Frustrating spins 1/2 on a trivalent cage of 1 triangle, 3 quadrilaterals and 3 pentagons

All 10 sites have spin s = 1/2. H = Σ J Sᵢ·Sⱼ over 15 bonds:
J = 1 on 1–2, 2–3, 2–8, 3–4, 3–9, 4–5, 4–10, 6–7, 7–8, 7–10, 8–9, 9–10
J = x on 1–5, 1–6, 5–6
As x rises from 0, bound the first point x* at which the ground state's total spin changes.

Bounds are rounded outwards (lower ones down, upper ones up), and the intercepts and slopes of the states' lines are rounded up. Percentages come from the printed bounds.

Write H = A + xB. For x ≤ 0, Lieb–Mattis applies to the sublattices {1,3,5,6,8,10} and {2,4,7,9}, of spins 6×1/2 = 3 and 4×1/2 = 2, so S = 1. Let E be the lowest energy with S = 1, and F that of the other 5 sectors. Certified diagonalization (<0.1 s) gives, at x = 0:
S | multiplets | energy ≥ | slope ⟨B⟩ ≤
0 | 42 | −4.331 | −0.687
1 | 90 | −4.720 | 0.510
2 | 75 | −3.658 | 0.692
3 | 35 | −2.126 | 0.740
4 | 9 | 0.145 | 0.751
The one sector left out has energy ≥ 2.999.

Split B into solvable pieces, with S(…) summing spins:
  0.5 S(1,5,6)² ≥ 0.5×(1/2)×(3/2) = 0.375
Subtract the squares' s(s+1) terms, 1.5×0.75 = 1.125. So B ≥ 0.375 − 1.125 = −0.75. By Weyl, F ≥ −4.331 − 0.75x while E's state at x = 0 gives E ≤ −4.719 + 0.51x, so x* ≥ 0.388/1.26 ≥ 0.307.

E and F are concave, so they lie above their chords and below their states' lines ⟨A⟩ + x⟨B⟩. The spin holds while one of E's lines is under F's chords, and has changed once one of F's lines is under E's chords. A coarse scan first finds the spin changed at x = 0.5, so start there.
x = 0.5: E ≥ −4.515 with line −4.658 + 0.289x, and F ≥ −4.684 (S = 0) with line −4.324 − 0.717x.
  −4.658 + 0.289x minus F's chord is −0.327 at 0 and 0.1705 at 0.5, so x* ≥ 0.5×0.327/0.4975 ≥ 0.328.
  −4.324 − 0.717x minus E's chord is 0.396 at 0 and −0.1675 at 0.5, so x* ≤ 0.5×0.396/0.5635 ≤ 0.352.
x = 0.34: E ≥ −4.5677 with line −4.6953 + 0.3755x, and F ≥ −4.569 (S = 0) with line −4.3273 − 0.7105x.
  −4.6953 + 0.3755x minus F's chord is −0.3643 at 0 and 0.00137 at 0.34, so x* ≥ 0.34×0.3643/0.36567 ≥ 0.3387.
  −4.3273 − 0.7105x minus E's chord is 0.3927 at 0 and −0.00117 at 0.34, so x* ≤ 0.34×0.3927/0.39387 ≤ 0.3390.

So 0.3387 ≤ x* ≤ 0.3390. The width is 0.089% of the lower end, and Weyl's bound reached 91% of that end. To first order in x, S = 0 would cross at (−4.331 + 4.72)/(0.51 + 0.687) ≈ 0.325. Classical spins start to cant near 0.208. Further diagonalization finds a ground state with S = 0 at x = 0.34, 0.5, 1, 1.5, 2, 3, 5 and 10.